The order of the low levels of HeH₄⁴⁺ (centred square, R = 3 bohr)

Two electrons move in the continuum around fixed nuclei: H(1), H(2), H(3) and H(4) go round a square, at a distance R from He at its centre, where R = 3. In atomic units Ĥ = h₁ + h₂ + 1/r₁₂, with h = −∇²/2 − 2/r_He − 1/r_H(1) − 1/r_H(2) − 1/r_H(3) − 1/r_H(4). Energies omit the nuclear repulsion, 4·2/3 + 4·1/4.243 + 2·1/6 ≈ 3.943. The point group is D4h, with He at (0, 0, 0) and H(1) at (3.00, 0, 0) and the others placed by symmetry. Levels are numbered 1¹A₁g, 2¹A₁g, … in each sector. How much of their order can be proved?

Bounds are rounded outwards (lower ones down, upper ones up). Gaps come from the printed numbers.

The states of h below −0.77 are counted by the eigenvalues above 1 of its Birman–Schwinger kernel. Expanding that in 1925 Sturmians, with a bound on the rest, shows that eigenvalue number 31 is at most 0.985, so there are only 30: 6×a₁g + 5×eu + 2×b₁g + 3×a₂u + 2×b₂g + 2×eg + b₂u + b₁u + a₂g. Gaussian orbitals |i⟩ approximate those, and a₂u + b₁g + 2×a₁g + eu more allow for correlation. Bounds on their residuals prove h ≥ Σ eᵢ|i⟩⟨i| − 0.77(1 − P), where P projects on all 36. These are the main ones used below, with their radius about the centre of charge, their mean inverse distance from each kind of centre (which shows where they sit) and their e:

orbital | √⟨r²⟩ | ⟨1/r_He⟩ | ⟨1/r_H(1)⟩ | e
1a₁g | 0.868 | 2.00 | 0.33 | −3.336
1eu | 2.55 | 0.49 | 0.40 | −1.940
2a₁g | 2.80 | 0.53 | 0.41 | −1.898
1b₁g | 3.08 | 0.36 | 0.46 | −1.733
1a₂u | 2.2 | 0.60 | 0.30 | −1.679
2eu | 3.0 | 0.50 | 0.40 | −1.375
1b₂g | 3.2 | 0.37 | 0.31 | −1.342
3a₁g | 3.0 | 0.50 | 0.33 | −1.319
1eg | 3.2 | 0.36 | 0.29 | −1.246

Without repulsion a configuration has its bare energy, the sum of its e. A state with an electron outside P is only known to lie above −3.336 − 0.77 = −4.106, a ceiling on every bound from these orbitals. Bazley's projection restores part of the repulsion: by Cauchy–Schwarz, 1/r₁₂ is at least the operator that is (Q r₁₂ Q)⁻¹ on a set Q of configurations and 0 elsewhere, so that replacement lowers every level. Here Q holds all 1296 products, and the true Ĥ in the same space gives upper bounds (31 s). Each gap is relative to the level's distance below the one-electron ion at −3.334.

level | leading configuration (uncertified) | its bare energy | lower | upper | gap
1¹A₁g | (1a₁g)² 91% | −3.336 − 3.336 = −6.672 | −5.662 | −5.565 | 4.3%
1³Eu | 1a₁g 1eu 95% | −3.336 − 1.940 = −5.276 | −4.870 | −4.857 | 0.85%
1³A₁g | 1a₁g 2a₁g 97% | −3.336 − 1.898 = −5.234 | −4.857 | −4.846 | 0.73%
1¹Eu | 1a₁g 1eu 91% | −3.336 − 1.940 = −5.276 | −4.849 | −4.830 | 1.3%
2¹A₁g | 1a₁g 2a₁g 86% | −3.336 − 1.898 = −5.234 | −4.799 | −4.767 | 2.2%
1³B₁g | 1a₁g 1b₁g 99% | −3.336 − 1.733 = −5.069 | −4.733 | −4.718 | 1.1%
1¹B₁g | 1a₁g 1b₁g 98% | −3.336 − 1.733 = −5.069 | −4.732 | −4.715 | 1.2%
1³A₂u | 1a₁g 1a₂u 93% | −3.336 − 1.679 = −5.015 | −4.545 | −4.532 | 1.1%
1¹A₂u | 1a₁g 1a₂u 86% | −3.336 − 1.679 = −5.015 | −4.507 | −4.485 | 1.9%
1³B₂g | 1a₁g 1b₂g 95% | −3.336 − 1.342 = −4.678 | −4.347 | −4.331 | 1.6%
1¹B₂g | 1a₁g 1b₂g 95% | −3.336 − 1.342 = −4.678 | −4.345 | −4.329 | 1.6%
2³Eu | 1a₁g 2eu 88% | −3.336 − 1.375 = −4.711 | −4.312 | −4.286 | 2.7%
2³A₁g | 1a₁g 3a₁g 92% | −3.336 − 1.319 = −4.655 | −4.291 | −4.274 | 1.8%
2¹Eu | 1a₁g 2eu 71% | −3.336 − 1.375 = −4.711 | −4.279 | −4.241 | 4.2%
3¹A₁g | 1a₁g 3a₁g 72% | −3.336 − 1.319 = −4.655 | −4.266 | −4.238 | 3.1%
1³Eg | 1a₁g 1eg 94% | −3.336 − 1.246 = −4.582 | −4.257 | −4.243 | 1.5%
1¹Eg | 1a₁g 1eg 94% | −3.336 − 1.246 = −4.582 | −4.256 | −4.241 | 1.7%

The same calculation puts every other level at −4.173 or above, so exactly 6·1 + 3·2 + 5·3 + 3·6 = 45 states lie lower, counting each level's spin and spatial degeneracy. The proved order is 1¹A₁g < {1³Eu, 1³A₁g, 1¹Eu} < 2¹A₁g < {1³B₁g, 1¹B₁g} < 1³A₂u < 1¹A₂u < {1³B₂g, 1¹B₂g} < {2³Eu, 2³A₁g, 2¹Eu, 3¹A₁g, 1³Eg, 1¹Eg}, with chains of overlapping enclosures in braces. Within braces, 1³Eu lies below 1¹Eu; 2³Eu lies below 2¹Eu, 3¹A₁g, 1³Eg and 1¹Eg; 2³A₁g lies below 3¹A₁g, 1³Eg and 1¹Eg. Repulsion puts 1¹B₂g below 2¹Eu, although 1a₁g 1b₂g starts 0.033 above 1a₁g 2eu.

Separate Temple–Lehmann bounds with correlated Gaussians narrow 1¹A₁g to [−5.5771725, −5.5771634], 1³Eu to [−4.8590473, −4.8590108], 1³A₁g to [−4.8482728, −4.8481990] and 2¹A₁g to [−4.772499, −4.772447]. That sharpens the order to 1¹A₁g < 1³Eu < {1¹Eu, 1³A₁g} < 2¹A₁g < {1³B₁g, 1¹B₁g} < 1³A₂u < 1¹A₂u < {1³B₂g, 1¹B₂g} < {2³Eu, 2³A₁g, 2¹Eu, 3¹A₁g, 1³Eg, 1¹Eg}. Within braces, 2³Eu lies below 2¹Eu, 3¹A₁g, 1³Eg and 1¹Eg; 2³A₁g lies below 3¹A₁g, 1³Eg and 1¹Eg.

Where one configuration makes up at least half of both a triplet and a singlet of the same symmetry, the best of these enclosures test Hund's rule. The means are those of the pure configuration in each spin:

configuration | levels | ⟨r₁₂⟩ | ⟨1/r₁₂⟩ | singlet − triplet | lower level
1a₁g 1eu | 1³Eu, 1¹Eu | 2.59, 2.46 | 0.449, 0.509 | [0.0100108, 0.0290473] | triplet
1a₁g 2a₁g | 1³A₁g, 2¹A₁g | 2.80, 2.75 | 0.402, 0.494 | [0.0757000, 0.0758258] | triplet
1a₁g 1b₁g | 1³B₁g, 1¹B₁g | 3.09, 3.08 | 0.355, 0.360 | [−0.014, 0.018] | undecided
1a₁g 1a₂u | 1³A₂u, 1¹A₂u | 2.26, 2.08 | 0.524, 0.624 | [0.025, 0.060] | triplet
1a₁g 1b₂g | 1³B₂g, 1¹B₂g | 3.12, 3.11 | 0.363, 0.370 | [−0.014, 0.018] | undecided
1a₁g 2eu | 2³Eu, 2¹Eu | 2.92, 2.83 | 0.436, 0.513 | [0.007, 0.071] | triplet
1a₁g 3a₁g | 2³A₁g, 3¹A₁g | 2.95, 2.92 | 0.398, 0.465 | [0.008, 0.053] | triplet
1a₁g 1eg | 1³Eg, 1¹Eg | 3.17, 3.16 | 0.359, 0.365 | [−0.013, 0.016] | undecided